Weighted clusters for the spin-1/2 Heisenberg model in a field on the J₁–J₂ honeycomb lattice, J = (1, 1), h = 4

Spins 1/2 sit on the infinite J₁–J₂ honeycomb lattice. Its 2D cell has two sites (A1, A2), and A2(−1,0) is A2 shifted by (−1,0) cells. Each cell's nine bonds form two symmetry classes:
class 1, J₁ = 1: A1–A2, A1–A2(−1,0), A1–A2(0,−1) (first neighbours, making a connected net)
class 2, J₂ = 1: A1–A1(1,0), A1–A1(0,1), A1–A1(1,−1), A2–A2(1,0), A2–A2(0,1), A2–A2(1,−1) (second neighbours, making separate nets)
H = Σ J Sᵢ·Sⱼ − h Σ Sᶻᵢ counts each bond once, with h = 4 and ħ = 1. Bound the ground-state energy per site, e.

Bounds are rounded outwards (lower ones down, upper ones up), and a tiny safety margin can shift even round values. Unless stated otherwise, gaps and percentages come from the printed numbers.

Let c₁, c₂ be the means of ⟨S·S⟩ over each class and m that of ⟨Sᶻ⟩ over the sites. Then e = 1.5 c₁ + 3c₂ − 4m. Let each bond take the field (4/9)|J| from each end. One bond splits by its total Sᶻ, with levels −0.75, 0.25, −7/36, 25/36. Term by term, e ≥ −(9/2) × 0.75 = −3.3750.

Any state bounds e from above. These repeat a unit along the given cell vectors, perhaps with commuting or disjoint gates on top, so that interval arithmetic can evaluate them on the infinite lattice.
optimized unit | repeated by | e ≤
14 unentangled spins | (3,−4) (1,1) | −1.0590
ten spins with 45 commuting gates exp(−iθSᶻSᶻ), one a bond, in local axes | (2,−3) (1,1) | −1.1106
one 14-site cluster | (3,−4) (1,1) | −1.1183
one 16-site cluster joined by four 4-site gates | (2,−2) (1,3) | −1.1407

For Anderson's cluster bound, spread one cell's total couplings, 3 for c₁, 6 for c₂ and −8 for m, over the matching terms in a cluster, to make an operator W. Averaged over its symmetry copies, ⟨W⟩ = 2e in the ground state, so e ≥ λ/2 for its lowest eigenvalue λ. The weights can be tuned, and other terms added with weights that cancel over equivalent places, since neither changes that average. These are six of 50 clusters tried with tuned weights, each the best trade-off of bound and simplicity in its size range, except II, picked as a weaker contrast:
I, a triangle with two of its 14 neighbours: A1, A2, A1(1,0), A1(0,1), A1(1,−1)
II, a class-2 triangle with three of its 15 neighbours: A1, A1(1,0), A1(1,−1), A2, A2(0,−1), A2(1,−1)
III, A1 with three of its nine neighbours and three further sites: A1, A2, A2(−1,0), A2(0,−1), A2(1,−1), A2(−1,1), A2(−1,−1)
IV, a class-2 triangle with six of its 15 neighbours: A1, A1(1,0), A1(1,−1), A2, A2(0,−1), A2(1,−1), A1(0,1), A1(0,−1), A1(2,−1)
V, a class-2 triangle with nine of its 15 neighbours: A1, A1(1,0), A1(1,−1), A2, A2(0,−1), A2(1,−1), A1(0,1), A1(0,−1), A1(2,−1), A2(1,0), A2(−1,0), A2(1,−2)
VI, a triangle with ten of its 14 neighbours and one further site: A1, A2, A1(1,0), A1(0,1), A1(1,−1), A2(0,−1), A2(1,−1), A2(1,−2), A2(1,0), A2(−1,0), A2(0,1), A2(−1,1), A1(0,−1), A1(2,−1)

The table has certified lower bounds on e, with the number of free weights in brackets. The gap is from a row's best bound to the best trial state's energy, relative to that energy's magnitude, 1.1407.
cluster | sites | bonds by class | equal weights | tuned weights | added pair terms | added three-site terms | gap | seconds
I | 5 | 3+5 | −1.5480 | −1.3672 (6) | −1.3656 (12) | −1.3513 (18) | 18% | 0.2
II | 6 | 6+6 | −1.4895 | none free | none free | none free | 31% | 0.2
III | 7 | 3+9 | −1.6416 | −1.3316 (3) | −1.3314 (5) | −1.3314 (6) | 17% | 0.6
IV | 9 | 9+12 | −1.4146 | −1.2762 (5) | −1.2754 (11) | −1.2644 (29) | 11% | 1
V | 12 | 12+18 | −1.4820 | −1.2514 (3) | −1.2500 (9) | −1.2366 (26) | 8.4% | 7
VI | 14 | 14+23 | −1.4376 | −1.2347 (27) | −1.2278 (109) | not run | 7.6% | 42
On VI, tuned weights close 68% of the gap from −1.4376 and added pair terms 2.3%. The 5 sites of I beat the 6 of II by 0.1382.

Number the sites of V from 1 to 12. Each row's terms share its weight evenly.
for | terms | equal weight | mean in a ground state of that W | tuned weight
c₁ | 1–4, 1–5, 2–4, 2–6, 3–5, 3–6 | 1.5 | −0.233 | 2.048
c₁ | 1–11, 2–10, 3–12, 4–7, 5–8, 6–9 | 1.5 | 0.011 | 0.952
c₂ | 1–2, 1–3, 2–3, 4–5, 4–6, 5–6 | 2 | −0.232 | 2.98
c₂ | 1–7, 1–8, 2–7, 2–9, 3–8, 3–9, 4–10, 4–11, 5–11, 5–12, 6–10, 6–12 | 4 | −0.042 | 3.02
m | 1, 2, 3, 4, 5, 6 | −4 | 0.019 | −6.335
m | 7, 8, 9, 10, 11, 12 | −4 | 0.481 | −1.665
Equal weights let m be 0.019 on site 1 but 0.481 on the equivalent site 7. Tuning gives these two terms the weights −1.1 and −0.28, and both means become 0.251 in a mixture of the tuned W's lowest states. For total Sᶻ = 0, 1, 2, 3, 4, W's lowest levels are −2.4143, −2.4544, −2.5029, −2.4824, −2.5026, and no other sector goes below the least of them. With these rounded weights, interval Cholesky factorization proves W ≥ −2.5029, so e ≥ −1.2515. The table's −1.2514 comes from a separate certificate, with the weights tuned to seven decimals.

That optimum still tells apart operators that the lattice makes equivalent. Added terms equalize the sets (a) and (b) in turn, each the best of up to four tried, using two of the six further free weights.
set | added terms | mean just before its turn | weight
(a) | Sᶻ₁Sᶻ₆, Sᶻ₂Sᶻ₅, Sᶻ₃Sᶻ₄ | 0.117 | −0.196
(a) | Sᶻ₇Sᶻ₁₀, Sᶻ₇Sᶻ₁₁, Sᶻ₈Sᶻ₁₁, Sᶻ₈Sᶻ₁₂, Sᶻ₉Sᶻ₁₀, Sᶻ₉Sᶻ₁₂ | 0.135 | 0.196
(b) | Sᶻ₁Sᶻ₂, Sᶻ₁Sᶻ₃, Sᶻ₂Sᶻ₃, Sᶻ₄Sᶻ₆, Sᶻ₄Sᶻ₅, Sᶻ₅Sᶻ₆ | 0.007 | −1.048
(b) | Sᶻ₁Sᶻ₇, Sᶻ₂Sᶻ₉, Sᶻ₃Sᶻ₉, Sᶻ₄Sᶻ₁₀, Sᶻ₅Sᶻ₁₂, Sᶻ₆Sᶻ₁₀, Sᶻ₂Sᶻ₇, Sᶻ₁Sᶻ₈, Sᶻ₃Sᶻ₈, Sᶻ₄Sᶻ₁₁, Sᶻ₅Sᶻ₁₁, Sᶻ₆Sᶻ₁₂ | 0.008 | 1.048
The six earlier weights are now 2.033, 0.967, 3.184, 2.816, −5.951, −2.049. With this rounding, W ≥ −2.5005, so e ≥ −1.2503, a gain of 0.0012. With unrounded weights, the two steps bring 72% and 28% of the gain. The table's −1.2500 comes from a separate certificate, with all nine free weights tuned to seven decimals.

The best lower bound is the table's entry for VI with added pair terms, whose certificate isn't printed. So −1.2278 ≤ e ≤ −1.1407, which is 0.0817 to 0.1688 below the unentangled state's −1.0590. Diagonalizing 16 sites with periods (3,−2) (1,2) gives an uncertified −1.1380, which the upper bound rules out for the infinite lattice.
uncertified mean | optimum of cluster VI | best trial state | difference × coefficient in e
c₁ | 0.0037 | −0.0170 | −0.0311
c₂ | −0.0595 | −0.0213 | 0.1146
m | 0.2637 | 0.2628 | 0.0036
The last column adds up to 0.0871, which is cluster VI's gap.

Retuning cluster V, without added terms, at other values of h gives these bounds, beside its uncertified means:
h | e ≥ | c₁ | c₂ | m
1 | −0.8028 | −0.07 | −0.22 | 0.04
2 | −0.8833 | −0.06 | −0.18 | 0.12
3 | −1.0355 | −0.03 | −0.16 | 0.17
5 | −1.5360 | 0.05 | 0.01 | 0.33
6 | −1.8869 | 0.13 | 0.10 | 0.40
8 | −2.8751 | 0.25 | 0.25 | 0.50
Used as a trial state at another h, the original ground state has energy e + (−m)(h − 4), which can't be below that row's bound. Since e ≤ −1.1407, h = 6 gives m ≤ (−1.8869 + 1.1407)/(−2) ≤ 0.374 and h = 2 gives m ≥ (−0.8833 + 1.1407)/2 ≥ 0.128.